Casimir bounds for Fe₈ as a butterfly with four outer sites

Sites 1, 2, 5, 6, 7, 8 are Fe³⁺ (s = 5/2); sites 3, 4 are Fe²⁺ (s = 2). H = Σ J Sᵢ·Sⱼ over 13 bonds (model values, cm⁻¹):
J = 50 on 1–5, 1–6, 2–7, 2–8
J = 20 on 1–3, 1–4, 2–3, 2–4, 3–5, 3–7, 4–6, 4–8
J = 10 on 1–2
Bound E₀, the lowest of its 1,166,400 energies, by splitting H into solvable pieces.

Bounds are rounded outwards (lower ones down, upper ones up). Gaps, the slack and its shares come from the printed numbers.

If H is a sum of pieces, E₀ is at least the sum of their lowest eigenvalues. S(A) sums the spins on the sites A, so S(A)² = Σ s(s+1) + 2Σ Sᵢ·Sⱼ. Two such spins of sizes a and b, coupled to c (written a ⊗ b → c), have S(A)·S(B) = [c(c+1) − a(a+1) − b(b+1)]/2. Images are under the 4 symmetries generated by (3 4)(5 6)(7 8) and (1 2)(5 7)(6 8).

Minimizing each bond, E₀ ≥ −10×(5/2)×(5/2 + 1) − 8×20×2×(5/2 + 1) − 4×50×(5/2)×(5/2 + 1) = −2957.5. That would need S₁·S(2…6) = −3×8.75 − 2×7 = −40.25, below its minimum −31.25.

A star is a site with some of its neighbours. A linear program shares the couplings among stars:
  20 S₃·S(1,2,5,7) ≥ −20×2×(10 + 1) = −440; likewise S₄·S(1,2,6,8)
  5 S₁·S(2,5,6) ≥ −5×(5/2)×(15/2 + 1) = −106.25; likewise S₂·S(1,7,8)
  45 S₁·S(5,6) ≥ −45×(5/2)×(5 + 1) = −675; likewise S₂·S(7,8)
Pairs in several pieces get their full J: 2×5 = 10 on 1–2; 45 + 5 = 50 on 1–5 (and pairs equivalent by symmetry). So E₀ ≥ −2×440 − 2×106.25 − 2×675 = −2442.5. No weights do better: ⟨Sᵢ·Sⱼ⟩ = −6.25 on 1–2; −5 on 1–3, 1–4, 2–3, 2–4; −7.5 on 1–5, 1–6, 2–7, 2–8; −6 on 3–5, 3–7, 4–6, 4–8 obeys all such inequalities at this energy. But it makes S(1,3,5)² = 23.5 + 2×(−5 − 7.5 − 6) = −13.5, below its minimum 0.

Adding triangles:
  5 S₁·S(2,5,6) ≥ −5×(5/2)×(15/2 + 1) = −106.25; likewise S₂·S(1,7,8)
  25 S₁·S(5,6) ≥ −25×(5/2)×(5 + 1) = −375; likewise S₂·S(7,8)
  10 S(1,3,5)² ≥ 0; likewise S(1,4,6)², S(2,3,7)² and S(2,4,8)²
Pairs in several pieces get their full J: 2×5 = 10 on 1–2; 25 + 20 + 5 = 50 on 1–5 (and pairs equivalent by symmetry). Subtract the squares' s(s+1) terms, 80×8.75 + 40×6 = 940. So E₀ ≥ −2×106.25 − 2×375 − 940 = −1902.5. Bicliques such as S(1,2)·S(3,4) gain nothing.

S(A)², S(B)² and S(A)·S(B) commute, so mixed pieces are solvable too, bonded or not:
  2.5 S₁·S(2,3,5,6) + 0.4 S(2,3,5,6)² is least at 5/2 ⊗ 15/2 → 5: 2.5×(−21.25) + 0.4×63.75 = −27.625 [4 images]
  −3.6 S₅·S(2,4,6,7) + 1.3 S(2,4,6,7)² is least at 5/2 ⊗ 5/2 → 5: −3.6×6.25 + 1.3×8.75 = −11.125 [4 images]
  −4 S₅·S(2,4,6,8) + 2 S(2,4,6,8)² is least at 5/2 ⊗ 5/2 → 5: −4×6.25 + 2×8.75 = −7.5 [4 images]
  8.5 S₁·S(3,5,6) + 2.1 S(3,5,6)² is least at 5/2 ⊗ 5 → 5/2: 8.5×(−15) + 2.1×30 = −64.5 [4 images]
  1.6 S(1,7)·S(3,5) + 1.4 S(3,5)² is least at 5 ⊗ 5/2 → 5/2: 1.6×(−15) + 1.4×8.75 = −11.75 [4 images]
  −2 S₅·S(2,6,7) + 0.7 S(2,6,7)² is least at 5/2 ⊗ 7/2 → 6: −2×8.75 + 0.7×15.75 = −6.475 [4 images]
  18.4 S₁·S(5,6) + 4.6 S(5,6)² is least at 5/2 ⊗ 5 → 5/2: 18.4×(−15) + 4.6×30 = −138 [2 images]
Pairs in several pieces get their full J: 4×2.5 = 10 on 1–2; 8.5 + 4 + 2.6 + 2.5 + 1.6 + 0.8 = 20 on 1–3; 18.4 + 2×8.5 + 4 + 2.6 + 2×2.5 + 1.6 + 1.4 = 50 on 1–5; 4 + 2.6 + 1.4 + 2×0.8 − 2 − 3.6 − 4 = 0 on 1–7; 4.2 + 2×4 + 2.8 + 2.6 + 1.6 + 0.8 = 20 on 3–5; 4.2 + 2.6 + 0.8 − 3.6 − 4 = 0 on 3–6; 9.2 + 2×4.2 + 2×0.8 − 2×2 − 2×3.6 − 2×4 = 0 on 5–6; 2×4 + 2×1.6 − 2×2 − 2×3.6 = 0 on 5–7; 2×2.6 + 2×1.4 − 2×4 = 0 on 5–8 (and pairs equivalent by symmetry). Subtract the squares' s(s+1) terms, 93.6×8.75 + 28.8×6 = 991.8. So E₀ ≥ −4×27.625 − 4×11.125 − 4×7.5 − 4×64.5 − 4×11.75 − 4×6.475 − 2×138 − 991.8 = −1783.7.

Any state's mean energy bounds E₀ from above. A collinear state with 2, 5, 6 down frustrates 1–3, 1–4, 3–7, 4–8 and gives −4×312.5 − 4×100 − 62.5 + 4×100 = −1312.5. In a coupled state Sᵢ acts as gᵢS(A) (projection theorem), with g = 1 at first. Joining A to B adds the energy K times the product S(A)·S(B), where K = Σ J gᵢgⱼ over the bonds between them:
  Align S(3,4) to 4: g = 1/2.
  Align S(5,6) to 5: g = 1/2.
  Align S(7,8) to 5: g = 1/2.
  S₂ with S(7,8), 5/2 ⊗ 5 → 5/2: product (8.75 − 8.75 − 30)/2 = −15, K = 2×50×(1/2) = 50, energy −750; g scales by (8.75 − 15)/8.75 = −5/7 and 12/7.
  S₁ with S(2,7,8), 5/2 ⊗ 5/2 → 5: product (30 − 8.75 − 8.75)/2 = 6.25, K = 10×(−5/7) = −50/7, energy −625/14; g scales by 1/2 and 1/2.
  S(1,2,7,8) with S(5,6), 5 ⊗ 5 → 2: product (6 − 30 − 30)/2 = −27, K = 2×50×(1/2)×(1/2) = 25, energy −675; g scales by 1/2 and 1/2.
  S(1,2,5,6,7,8) with S(3,4), 2 ⊗ 4 → 2: product (6 − 6 − 20)/2 = −10, K = 4×20×(1/4)×(1/2) + 2×20×(−5/28)×(1/2) + 2×20×(3/14)×(1/2) = 75/7, energy −750/7.
So E₀ ≤ −750 − 625/14 − 675 − 750/7 = −22075/14, with S = 2.

method | certified E₀ | relative gap to −1651.1
13 bonds | ≥ −2957.5 | 79%
+ 78 stars | ≥ −2442.5 | 48%
+ 6 triangles | ≥ −1902.5 | 15%
+ 5 bicliques | ≥ −1902.5 | 15%
26 pieces as above | ≥ −1783.7 | 8.0%
best mixed pieces found (0.2 s) | ≥ −1782.9 | 8.0%
SDP, ⟨O†O⟩ ≥ 0 for O linear in the spins (10 moments, <0.1 s) | ≥ −1931.9 | 17%
SDP, O quadratic (128 moments, 0.1 s) | ≥ −1661.1 | 0.61%
collinear | ≤ −1312.5 | 21%
coupled | ≤ −1576.7 | 4.5%
matrix-product state (80 multiplets kept, S = 0, 3 s) | ≤ −1651.1 | 0

Uncertified ⟨Sᵢ·Sⱼ⟩, averaged over images, in the matrix-product state (coupled state in brackets): −4.77 (−4.46) on 1–2, 0.61 (−0.18) on 1–3, −7.02 (−7.13) on 1–5, −3.10 (−1.16) on 3–5. The last split's slack, −1651.1 + 1783.7 = 132.6, divides among its pieces by how far their means in that state (from unrounded correlations) exceed their minima:
piece | mean | minimum | share with images
−3.6 S₅·S(2,4,6,7) + 1.3 S(2,4,6,7)² | −4.4 | −11.125 | 20%
−4 S₅·S(2,4,6,8) + 2 S(2,4,6,8)² | −1.5 | −7.5 | 18%
8.5 S₁·S(3,5,6) + 2.1 S(3,5,6)² | −58.5 | −64.5 | 18%
18.4 S₁·S(5,6) + 4.6 S(5,6)² | −128 | −138 | 15%
2.5 S₁·S(2,3,5,6) + 0.4 S(2,3,5,6)² | −23.8 | −27.625 | 12%
1.6 S(1,7)·S(3,5) + 1.4 S(3,5)² | −8.8 | −11.75 | 9%
−2 S₅·S(2,6,7) + 0.7 S(2,6,7)² | −3.9 | −6.475 | 8%